Shifting the density of four strictly correlated atoms on 8 sites of a square lattice

A finite lattice model has four atoms, at most one per site. The sites are A (1,0), B (0,1), C (1,1), D (0,2), E (1,2), F (1,3), G (1,4), H (2,4):

    A
  B C
  D E
    F
    G H

The soft-core pair energy 100/(1 + r⁶/64) is rounded to w = 98, 89, 50, 34, 11, 8, 6, 3, 2, 1 at squared distances r² = 1, 2, 4, 5, 8, 9, 10, 13, 16, 17. For 0 ≤ x ≤ 0.8 the mean occupations are ρ = A 0.3, B 0.2 + x, C 0.2 + x, D 0.4, E 0.4, F 0.6, G 0.9 − x, H 1 − x. A plan is a mixture of configurations (lists of occupied sites) with these means, and V(x) is the least mean repulsion of any plan.

The pair energies are
   B  C  D  E  F  G  H
A 89 98 34 50  8  2  1
B    98 98 89 34  6  3
C       89 98 50  8  6
D          98 89 34 11
E             98 50 34
F                98 89
G                   98

Lower bounds. For a potential u on the sites, let c be the least of repulsion minus summed u over the 70 configurations. Averaging over a plan gives V(x) ≥ c + Σ u_i ρ_i(x), a line of slope u_B + u_C − u_G − u_H. Each u below is optimal at the stated x, and a configuration that attains c is in brackets.
1. At x = 0, u = (0, 32, 53, 97, 145, 213, 161, 135) has c = 232 − 445 = −213 (ADFH) and Σuρ = 521.5 − 211x, so V ≥ 308.5 − 211x.
2. At x = 0.8, u = (175, 278, 287, 249, 265, 146, 28, 0) has c = 377 − 886 = −509 (ABCF) and Σuρ = 483.9 + 537x, so V ≥ −25.1 + 537x.
3. Lines 1 and 2 cross at x ≈ 0.45, where u = (0, 105, 108, 138, 175, 152, 85, 71) has c = 228 − 384 = −156 (ADEH) and Σuρ = 406.5 + 57x, so V ≥ 250.5 + 57x.
4. Lines 1 and 3 cross at x ≈ 0.22, where u = (0, 67, 81, 112, 160, 208, 141, 115) has c = 232 − 435 = −203 (ADFH) and Σuρ = 505.1 − 108x, so V ≥ 302.1 − 108x.
5. Lines 2 and 3 cross at x ≈ 0.57, where u = (89, 165, 188, 164, 187, 139, 14, 0) has c = 368 − 580 = −212 (ABEF) and Σuρ = 333.7 + 339x, so V ≥ 121.7 + 339x.
6. Lines 1 and 4 cross at x ≈ 0.06, where u = (0, 45, 66, 97, 145, 200, 148, 122) has c = 232 − 419 = −187 (ADFH) and Σuρ = 494.2 − 159x, so V ≥ 307.2 − 159x.
7. Lines 3 and 4 cross at x ≈ 0.31, where u = (0, 67, 81, 100, 148, 152, 85, 71) has c = 228 − 319 = −91 (ADEH) and Σuρ = 367.5 − 8x, so V ≥ 276.5 − 8x.
8. Lines 3 and 5 cross at x ≈ 0.46, where u = (51, 156, 159, 164, 187, 139, 14, 0) has c = 228 − 402 = −174 (ADEH) and Σuρ = 314.7 + 301x, so V ≥ 140.7 + 301x.
9. Lines 2 and 5 cross at x ≈ 0.74, where u = (111, 194, 210, 185, 201, 146, 28, 0) has c = 377 − 661 = −284 (ABCF) and Σuρ = 381.3 + 376x, so V ≥ 97.3 + 376x.
10. Lines 4 and 7 cross at x ≈ 0.26, where u = (0, 67, 81, 112, 160, 164, 97, 71) has c = 228 − 343 = −115 (ADEH) and Σuρ = 395.1 − 20x, so V ≥ 280.1 − 20x.
11. Lines 5 and 9 cross at x ≈ 0.66, where u = (104, 180, 203, 171, 194, 139, 21, 0) has c = 377 − 626 = −249 (ABCF) and Σuρ = 356.1 + 362x, so V ≥ 107.1 + 362x.
12. Lines 2 and 9 cross at x ≈ 0.76, where u = (155, 238, 254, 229, 245, 146, 28, 0) has c = 377 − 793 = −416 (ABCF) and Σuρ = 447.3 + 464x, so V ≥ 31.3 + 464x.
13. Lines 5 and 11 cross at x ≈ 0.63, where u = (96, 172, 195, 171, 194, 139, 21, 0) has c = 368 − 601 = −233 (ABEF) and Σuρ = 350.5 + 346x, so V ≥ 117.5 + 346x.
14. Lines 2 and 12 cross at x ≈ 0.77, where u = (162, 252, 261, 236, 252, 146, 28, 0) has c = 377 − 821 = −444 (ABCF) and Σuρ = 459.2 + 485x, so V ≥ 15.2 + 485x.

Upper bounds. At both ends, and wherever the highest line changes, a plan attains it:
x = 0: 0.3 DEGH + 0.2 BFGH + 0.2 CFGH + 0.1 ADGH + 0.1 AEFH + 0.1 AFGH costs 0.3·325 + 0.2·328 + 0.2·349 + 0.1·180 + 0.1·280 + 0.1·296 = 308.5.
Lines 1 and 6, x = 1.3/52 = 0.025: 0.25 DEGH + 0.225 BFGH + 0.225 CFGH + 0.15 ADGH + 0.125 AEFH + 0.025 AEFG costs 0.25·325 + 0.225·328 + 0.225·349 + 0.15·180 + 0.125·280 + 0.025·306 = 303.225.
Lines 6 and 4, x = 5.1/51 = 0.1: 0.3 BFGH + 0.2 ADFH + 0.2 CEGH + 0.1 AEFG + 0.1 CDGH + 0.1 DEGH costs 0.3·328 + 0.2·232 + 0.2·294 + 0.1·306 + 0.1·246 + 0.1·325 = 291.3.
Lines 4 and 10, x = 22/88 = 0.25: 0.25 ADFH + 0.2 BCFG + 0.15 BEGH + 0.15 CDGH + 0.1 BEFH + 0.1 CEGH + 0.05 AEFG costs 0.25·232 + 0.2·294 + 0.15·280 + 0.15·246 + 0.1·347 + 0.1·294 + 0.05·306 = 275.1.
Lines 10 and 7, x = 3.6/12 = 0.3: 0.3 BCFG + 0.2 ADFH + 0.1 ADEH + 0.1 BEFH + 0.1 BEGH + 0.1 CDGH + 0.1 CEGH costs 0.3·294 + 0.2·232 + 0.1·228 + 0.1·347 + 0.1·280 + 0.1·246 + 0.1·294 = 274.1.
Lines 7 and 3, x = 26/65 = 0.4: 0.4 BCFG + 0.3 ADEH + 0.1 BCFH + 0.1 BEFH + 0.1 CDGH costs 0.4·294 + 0.3·228 + 0.1·280 + 0.1·347 + 0.1·246 = 273.3.
Lines 3 and 8, x = 109.8/244 = 0.45: 0.45 BCFG + 0.3 ADEH + 0.15 BCFH + 0.05 BDEH + 0.05 CDEH costs 0.45·294 + 0.3·228 + 0.15·280 + 0.05·333 + 0.05·336 = 276.15.
Lines 8 and 5, x = 19/38 = 0.5: 0.4 BCFG + 0.3 ADEH + 0.1 BCDH + 0.1 BCEF + 0.1 BCFH costs 0.4·294 + 0.3·228 + 0.1·305 + 0.1·467 + 0.1·280 = 291.2.
Lines 5 and 13, x = 4.2/7 = 0.6: 0.3 BCFG + 0.2 BCDH + 0.1 ABEF + 0.1 ACDF + 0.1 ADEH + 0.1 BCEF + 0.1 BCEH costs 0.3·294 + 0.2·305 + 0.1·368 + 0.1·368 + 0.1·228 + 0.1·467 + 0.1·328 = 325.1.
Lines 13 and 11, x = 10.4/16 = 0.65: 0.25 BCDH + 0.2 BCFG + 0.15 ABEF + 0.15 ACDF + 0.1 BCEF + 0.1 BCEH + 0.05 BCEG costs 0.25·305 + 0.2·294 + 0.15·368 + 0.15·368 + 0.1·467 + 0.1·328 + 0.05·349 = 342.4.
Lines 11 and 9, x = 9.8/14 = 0.7: 0.3 BCDH + 0.2 BCEF + 0.1 ABCF + 0.1 ABEF + 0.1 ACDF + 0.1 BCEG + 0.1 BCFG costs 0.3·305 + 0.2·467 + 0.1·377 + 0.1·368 + 0.1·368 + 0.1·349 + 0.1·294 = 360.5.
Lines 9 and 12, x = 66/88 = 0.75: 0.3 BCEF + 0.25 BCDH + 0.2 ABCF + 0.1 BCDG + 0.05 ABEF + 0.05 ACDF + 0.05 BCEG costs 0.3·467 + 0.25·305 + 0.2·377 + 0.1·333 + 0.05·368 + 0.05·368 + 0.05·349 = 379.3.
Lines 12 and 14, x = 16.1/21 = 23/30: 1/3 BCEF + 7/30 ABCF + 7/30 BCDH + 2/15 BCDG + 1/30 ABEF + 1/30 ACDE costs (1/3)·467 + (7/30)·377 + (7/30)·305 + (2/15)·333 + (1/30)·368 + (1/30)·467 = 11611/30.
Lines 14 and 2, x = 40.3/52 = 0.775: 0.35 BCEF + 0.25 ABCF + 0.225 BCDH + 0.125 BCDG + 0.025 ABDE + 0.025 ACDE costs 0.35·467 + 0.25·377 + 0.225·305 + 0.125·333 + 0.025·458 + 0.025·467 = 391.075.
x = 0.8: 0.3 ABCF + 0.3 BCEF + 0.2 BCDH + 0.1 BCDE + 0.1 BCDG costs 0.3·377 + 0.3·467 + 0.2·305 + 0.1·570 + 0.1·333 = 404.5.
Mixing neighbouring plans attains it in between, so V is exact throughout. Its greatest sag below its end-to-end chord is 86.35, and relative to that the largest gap was 71% with 2 lines, 38% with 3 or 4, 6.6% with 5 or 6, 3.5% with 7 or 8, 1.0% with 9 to 11, 0.28% with 12 and 0.14% with 13.

At a kink two potentials are optimal, so their difference stops a combination of counts n from fluctuating:
x | slope | in every optimal plan
0.025 | −211 → −159 | 2n(BC) + n(ADE) = 2
0.1 | −159 → −108 | 7n(B) − 7n(F) − 15n(A) − 22n(GH) = −44, and also n(AGH) = 2
0.25 | −108 → −20 | n(FGH) = 2
0.3 | −20 → −8 | n(ABCH) = 2
0.4 | −8 → 57 | 38n(BD) + 27n(CE) = 65
0.45 | 57 → 301 | 122n(GH) + 64n(F) + 39n(E) + 25n(D) = 186, and also n(GH) = 1
0.5 | 301 → 339 | 38n(A) + 29n(C) + 9n(B) = 38, and also n(AB) = 1
0.6 | 339 → 346 | n(FH) = 1
0.65 | 346 → 362 | n(ABC) = 2
0.7 | 362 → 376 | n(BD) − n(H) = 1
0.75 | 376 → 464 | n(FGH) = 1
23/30 | 464 → 485 | n(B) − n(FGH) = 0
0.775 | 485 → 537 | 2n(BC) + n(ADE) = 5
For any bias b between 57 and 301, V(x) − bx is least at x = 0.45.